Effective mass along ∇z from the ground state's density, in a rhombohedral lattice with space group R3̄c

In the infinite continuum, H = −∇² + (∇²√ρ)/√ρ has ground state √ρ, where

ρ = 1 + 0.25 C₁ + 0.3 C₂
C₁ = cos(x − 2z) + cos(y + 2z) + cos(x − y + 2z)
C₂ = [sin(2x − y) − sin(x − 2y) − sin(x + y)] sin 3z

The coordinates are the phases of the reciprocal basis vectors, in which ∇² = ∂x² + ∂x∂y + ∂y² + 0.1∂z². For small k along ∇z the lowest band is φ|k|². Bound φ = m/m*, which is also a mean-field condensate's superfluid fraction at this density.

Bounds are rounded outwards (lower ones down, upper ones up). Percentages come from the printed numbers.

For periodic u, the state √ρ exp(iκ(z + u)) has energy κ²J, where J = ⟨ρ|∇(z + u)|²⟩ is a mean over the cell. The best u is exact to order κ², so φ = min J/0.1. Subdividing the cell proves 0.14 ≤ ρ ≤ 1.83, so φ ≥ 0.14. By Cauchy–Schwarz, any conserved current also gives a lower bound. A uniform one gives φ ≥ 1/⟨1/ρ⟩ ≥ 0.78, and straight streamlines (Leggett) the mean of each line's harmonic mean, φ ≥ 0.79. At fixed z, ρ averages to 1, so no u(z) improves on φ ≤ 1.

Any u has a residual r = ∇·ρ∇(z + u), and correcting it would lower J by exactly ⟨r (−∇·ρ∇)⁻¹ r⟩. Replacing ρ there by its extremes puts the minimum between J − R/0.14 and J − R/1.83, where R = ⟨r (−∇²)⁻¹ r⟩. These eleven waves are needed, with −∇²f = tf:

wave | t | mean square
f₁ = sin(x − 2z) − sin(y + 2z) − sin(x − y + 2z) | 1.4 | 3/2
f₂ = [sin(2x − y) − sin(x − 2y) − sin(x + y)] cos 3z | 3.9 | 3/4
f₃ = sin(x + 4z) − sin(y − 4z) − sin(x − y − 4z) | 2.6 | 3/2
f₄ = sin 6z | 3.6 | 1/2
f₅ = sin(2x − 4z) − sin(2y + 4z) − sin(2x − 2y + 4z) | 5.6 | 3/2
f₆ = [cos(2x − y) + cos(x − 2y) + cos(x + y)] sin 6z | 6.6 | 3/4
f₇ = sin(3x − 2y − z) + sin(3x − y + z) − sin(2x − 3y − z) − sin(2x + y + z) − sin(x − 3y + z) − sin(x + 2y − z) | 7.1 | 3
f₈ = sin(3x − 2y + 5z) + sin(3x − y − 5z) − sin(2x − 3y + 5z) − sin(2x + y − 5z) − sin(x − 3y − 5z) − sin(x + 2y + 5z) | 9.5 | 3
f₉ = sin(3x + 6z) − sin(3y − 6z) − sin(3x − 3y − 6z) | 12.6 | 3/2
f₁₀ = sin(3x − 6z) − sin(3y + 6z) − sin(3x − 3y + 6z) | 12.6 | 3/2
f₁₁ = [cos(4x − 2y) + cos(2x − 4y) + cos(2x + 2y)] sin 6z | 15.6 | 3/4

∇z·∇C₁ = 0.2 f₁ and ∇z·∇C₂ = 0.3 f₂. So u = 0 has r = 0.05 f₁ + 0.09 f₂ and R = 0.05²×(3/2)/1.4 + 0.09²×(3/4)/3.9 ≈ 0.004236, giving 0.697 ≤ φ ≤ 0.977, which gains nothing from below. Next vary u in f₁ and f₂.

−∇·(C₁∇f₁) = −(13/10) f₃ + (7/5) f₅
−∇·(C₂∇f₁) = −(23/40) f₇ + (7/8) f₈
−∇·(C₁∇f₂) = (6/5) f₇ + (3/2) f₈
−∇·(C₂∇f₂) = (27/20) f₄ − (33/20) f₆ + (63/40) f₉ − (63/40) f₁₀ − (39/20) f₁₁

With coefficients c₁ and c₂, J = 0.1 − 0.15 c₁ − 0.135 c₂ + 2.1 c₁² + 2.925 c₂². Near its minimum, u = 0.036 f₁ + 0.023 f₂ has J ≈ 0.0958 and
r = −0.0004 f₁ + 0.0003 f₂ + 0.0117 f₃ − 0.009315 f₄ − 0.0126 f₅ + 0.011385 f₆ − 0.00069 f₇ − 0.018075 f₈ − 0.0108675 f₉ + 0.0108675 f₁₀ + 0.013455 f₁₁.
Then R ≈ 0.000289 (its largest parts being 36% from f₈, 27% from f₃ and 15% from f₅), so 0.937 ≤ φ ≤ 0.957. The best u has the symmetry of ∇z·∇ρ, and all such waves up to a cutoff give:

symmetrized waves in u | J/0.1 ≤ | φ ≥ | φ ≤ | width/(1 − φ) | time
4 with t ≤ 3.9 | 0.957 | 0.942 | 0.956 | 30% | 2 ms
10 with t ≤ 7.4 | 0.957 | 0.944 | 0.956 | 26% | 0.2 s
23 with t ≤ 13.4 | 0.9545 | 0.9524 | 0.9543 | 4.1% | 1 ms
51 with t ≤ 23.9 | 0.95417 | 0.95374 | 0.95414 | 0.87% | 32 ms
114 with t ≤ 41.4 | 0.954097 | 0.954033 | 0.954092 | 0.13% | 16 ms
251 with t ≤ 70.4 | 0.9540839 | 0.9540773 | 0.9540834 | 0.013% | 29 ms
548 with t ≤ 117.9 | 0.95408245 | 0.95408195 | 0.95408241 | 0.0010% | 42 ms

So 1.04812748 ≤ m*/m ≤ 1.04812800. Second order in ρ − 1 gives 1 − 0.004236/0.1, which is provably too high, by about 7.7% of 1 − φ. Along ∇x, φ lies in [0.9328, 0.9330], so that direction is heavier.

Changing the modulation gives:

ρ | second order | certified φ
1 + 0.125 C₁ + 0.15 C₂ | 0.9894 | [0.9892, 0.9893]
1 + 0.3 C₂ | 0.9844 | [0.9836, 0.9837]
1 + 0.25 C₁ | 0.9732 | [0.9718, 0.9719]